At which order in the interaction does each density-matrix bound fail? FSO⁺, (4e, 4o)

The model geometry is Cs, with these bond lengths in Å: S–O 1.41; S–F 1.54. Angle: F–S–O 111°. H is the Coulomb Hamiltonian of 4 electrons in the 4 active orbitals of a ¹A′ CASSCF/cc-pVTZ solution, with 14 inner orbitals (12 a′, 2 a″) kept full. The orbitals listed are the canonical Hartree–Fock orbitals of this H. This finite model is defined by its integrals in double precision, and its lower bounds say nothing about the continuum.

Orbitals (Cs labels; main atomic weights):
1 (a′): σ(S–F); F 2p 71%, S 3p 20%
2 (a″): π(S–O); O 2p 60%, S 3p 35%
3 (a″): π*(S–O); S 3p 55%, O 2p 38%
4 (a′): σ*(S–F); S 3p 42%, F 2p 18%, non-valence 22%

The determinant Φ with occupations |2200⟩ lies at −571.5065 hartree. E is H's lowest singlet eigenvalue, in millihartree (mEh) from there, and −E will be called the correlation energy. Now let F be Φ's Fock operator and H(λ) = F + λ(H − F), with integrals again in double precision. E(λ) is its lowest singlet eigenvalue minus ⟨Φ|H(λ)|Φ⟩. How do the lower bounds on E(λ)/λ² depend on λ?

Energy bounds are rounded outwards (lower ones down, upper ones up). The gaps and percentages that follow come from the printed numbers, and are rounded up where marked ≤.

⟨H⟩ is linear in the one- and two-electron density matrices (the moments), so its minimum under conditions that every state obeys is a lower bound, here certified in interval arithmetic. The minimizing moments are called the optimum. With annihilators a, occupations n = a†a and their total N, ⟨B†B⟩ ≥ 0 for any linear combination B of monomials aa (D), a†a† (Q) or a†a (G). For aaa (T1) or a†aa (T2), the three-electron terms cancel in ⟨B†B + BB†⟩ ≥ 0. The moments are spin-invariant, and obey the sum rules ⟨X(N − 4)⟩ = ⟨XS_z⟩ = 0 for X = 1 or a†a.

The orbital energies are −1193, −904, −224, 327 mEh. As λ → 0, E/λ² tends to the MP2 energy. In it, moving electrons i,j → a,b gives −c(x² + y² − xy)/Δ, with the repulsion integrals x = (i,a|j,b) and y = (i,b|j,a), the rise Δ in orbital energies, and c = 1, 2 or 4 orderings of the indices. The largest terms are:
2,2 → 3,3: (2,3|2,3) = 176, so −176²/1360 = −22.8
1,1 → 4,4: (1,4|1,4) = 220, so −220²/3040 = −15.9
From unrounded integrals, all terms add up to −38.69 (uncertified).

Bounds on E/λ², from above by the numerically exact full-CI state Ψ, with each gap as a share of that correlation energy. Pauli caps each spin orbital at one electron, and – was not solved.
λ | weight of Φ | upper | D+Pauli | DQ | DG | DQG | DQG+T1 | DQG+T1+T2
1/32 | 0.99998 | −39.2097 | −23101 (58817%) | −55.78 (42%) | −39.2762 (0.17%) | −39.2743 (0.16%) | −39.2099 (≤ 0.00052%) | –
1/16 | 0.99991 | −39.7404 | −11633 (29172%) | −56.20 (41%) | −39.8095 (0.17%) | −39.8057 (0.16%) | −39.7405 (≤ 0.00026%) | –
1/8 | 0.9996 | −40.8449 | −5902 (14350%) | −57.04 (40%) | −40.9195 (0.18%) | −40.9118 (0.16%) | −40.8451 (≤ 0.00049%) | −40.8450 (≤ 0.00025%)
1/4 | 0.9983 | −43.2432 | −3043 (6937%) | −58.81 (36%) | −43.3292 (0.20%) | −43.3132 (0.16%) | −43.2434 (≤ 0.00047%) | −43.2433 (≤ 0.00024%)
1/2 | 0.9909 | −48.9507 | −1627 (3224%) | −63.04 (29%) | −49.0617 (0.23%) | −49.0266 (0.16%) | −48.9511 (0.00082%) | −48.9508 (≤ 0.00021%)
1 | 0.934 | −65.6848 | −947 (1342%) | −76.04 (16%) | −65.8437 (0.24%) | −65.7667 (0.12%) | −65.6875 (0.0041%) | −65.6849 (≤ 0.00016%)
2 | 0.445 | −126.2064 | −635 (403%) | −181.9 (44%) | −128.058 (1.5%) | −126.541 (0.27%) | −126.2133 (0.0055%) | −126.2067 (0.00024%)
−1/2 | 0.9964 | −31.9372 | −853 (2571%) | −51.10 (60%) | −32.0085 (0.22%) | −31.9945 (0.18%) | −31.9374 (≤ 0.00063%) | −31.9373 (≤ 0.00032%)
−1 | 0.990 | −27.1830 | −471 (1633%) | −48.6 (79%) | −27.2570 (0.27%) | −27.2327 (0.18%) | −27.1833 (0.0011%) | −27.1832 (≤ 0.00074%)
seconds at λ = 1 | – | – | 0.01 | 0.02 | 0.01 | 0.02 | 0.02 | 0.05

If a gap in E goes as λᵖ, then doubling λ multiplies the gap in E/λ² by 2ᵖ⁻².
conditions | λ | p
D+Pauli | 1/32 to 1/16 | 2 + log₂(11593.2596/23061.7903) = 1.0
DQ | 1/32 to 1/16 | 2 + log₂(16.4596/16.5703) = 2.0
DG | 1/32 to 1/16 | 2 + log₂(0.0691/0.0665) = 2.1
DQG | 1/32 to 1/16 | 2 + log₂(0.0653/0.0646) = 2.0
To judge by these couplings: D+Pauli fails already at first order; DQ, DG and DQG get the second-order (MP2) term wrong; DQG+T1 and DQG+T1+T2 are too tight to measure.

An eigenvalue is the least value of a condition's mean square over B with coefficients of norm 1. These are uncertified, like the moments below (– if above −10⁻⁵).
λ | 1/8 | 1/4 | 1/2 | 1 | 2 | −1/2 | −1
G at the DQ optimum | −0.0013 | −0.0056 | −0.023 | −0.099 | −1.0 | −0.0084 | −0.025
T1 at the DQG optimum | – | −0.00001 | −0.00005 | −0.00026 | −0.022 | −0.00084 | −0.0025
T2 at the DQG optimum | – | −0.00002 | −0.00009 | −0.00046 | −0.033 | −0.0017 | −0.0050

At λ = 1/4, the DQ optimum violates G, for example on orbital 1 [σ(S–F)]. For B = a†₁↑a₁↓, B†B = (1−n₁↑)n₁↓ = n₁↓ − n₁↑n₁↓ has the rounded mean 0.0000 in Ψ, but −0.0004 in that optimum.

At λ = 2, the DQ optimum violates G, for example on orbitals 1 [σ(S–F)], 2 [π(S–O)], 3 [π*(S–O)] and 4 [σ*(S–F)]. Take B₁ = a†₂↑a₁↓ and B₂ = a†₃↑a₄↓.
rounded mean of | Ψ | DQ
B₁†B₁ = n₁↓(1−n₂↑) = n₁↓ − n₁↓n₂↑ | 0.434 | −0.126
B₂†B₂ = (1−n₃↑)n₄↓ = n₄↓ − n₃↑n₄↓ | 0.059 | −0.126
B₁†B₂ = a†₁↓a₂↑a†₃↑a₄↓ = a†₁↓a†₃↑a₄↓a₂↑ | −0.016 | 0.372
The last column's −0.126 for B₁ is already impossible, and the cross term makes it worse. For B = B₁ − B₂, ⟨B†B⟩ = −0.126 − 0.126 − 2×0.372 = −0.996, against 0.525 in Ψ.

At λ = 2, the DQG optimum violates T1, for example on orbitals 1 [σ(S–F)], 2 [π(S–O)], 3 [π*(S–O)] and 4 [σ*(S–F)]. Take B₁ = a₄↓a₂↑a₁↑ and B₂ = a₄↓a₃↑a₁↑ (braces are anticommutators).
rounded mean of | Ψ | DQG
{B₁†, B₁} = n₁↑n₂↑n₄↓ + (1−n₁↑)(1−n₂↑)(1−n₄↓) = 1 − n₁↑ − n₂↑ − n₄↓ + n₁↑n₂↑ + n₁↑n₄↓ + n₂↑n₄↓ | 0.002 | 0.004
{B₂†, B₂} = n₁↑n₃↑n₄↓ + (1−n₁↑)(1−n₃↑)(1−n₄↓) | 0.001 | 0.000
{B₁†, B₂} = [n₁↑n₄↓ − (1−n₁↑)(1−n₄↓)]a†₂↑a₃↑ = −(1 − n₁↑ − n₄↓)a†₂↑a₃↑ | −0.001 | −0.011
In the last column B₂ has a mean square of about zero, which by Cauchy–Schwarz leaves no room for such a cross term. For B = B₁ + B₂, ⟨B†B + BB†⟩ = 0.004 + 0.000 − 2×0.011 = −0.018, against 0.001 in Ψ.

At λ = −1, the DG optimum violates Q, for example on orbitals 1 [σ(S–F)], 2 [π(S–O)] and 3 [π*(S–O)]. Take B₁ = a†₃↑a†₃↓, B₂ = a†₂↑a†₂↓ and B₃ = a†₁↑a†₁↓.
rounded mean of | Ψ | DG
B₁†B₁ = (1−n₃↑)(1−n₃↓) = 1 − n₃↑ − n₃↓ + n₃↑n₃↓ | 0.9926 | 0.9926
B₂†B₂ = (1−n₂↑)(1−n₂↓) = 1 − n₂↑ − n₂↓ + n₂↑n₂↓ | 0.0074 | 0.0074
B₃†B₃ = (1−n₁↑)(1−n₁↓) = 1 − n₁↑ − n₁↓ + n₁↑n₁↓ | 0.0030 | 0.0030
B₁†B₂ = a₃↓a₃↑a†₂↑a†₂↓ = a†₂↑a†₂↓a₃↓a₃↑ | 0.0856 | 0.0857
B₁†B₃ = a₃↓a₃↑a†₁↑a†₁↓ = a†₁↑a†₁↓a₃↓a₃↑ | 0.0029 | 0.0042
B₂†B₃ = a₂↓a₂↑a†₁↑a†₁↓ = a†₁↑a†₁↓a₂↓a₂↑ | 0.0004 | 0.0033
For B = B₁ − 9B₂ + 6B₃, the last column gives ⟨B†B⟩ = 0.9926 + 81×0.0074 + 36×0.0030 − 18×0.0857 + 12×0.0042 − 108×0.0033 = −0.1486, against 0.1508 in Ψ.

The DQ gap is 65 times the DG gap with repulsion (λ = 1), and 289 times it with attraction (λ = −1).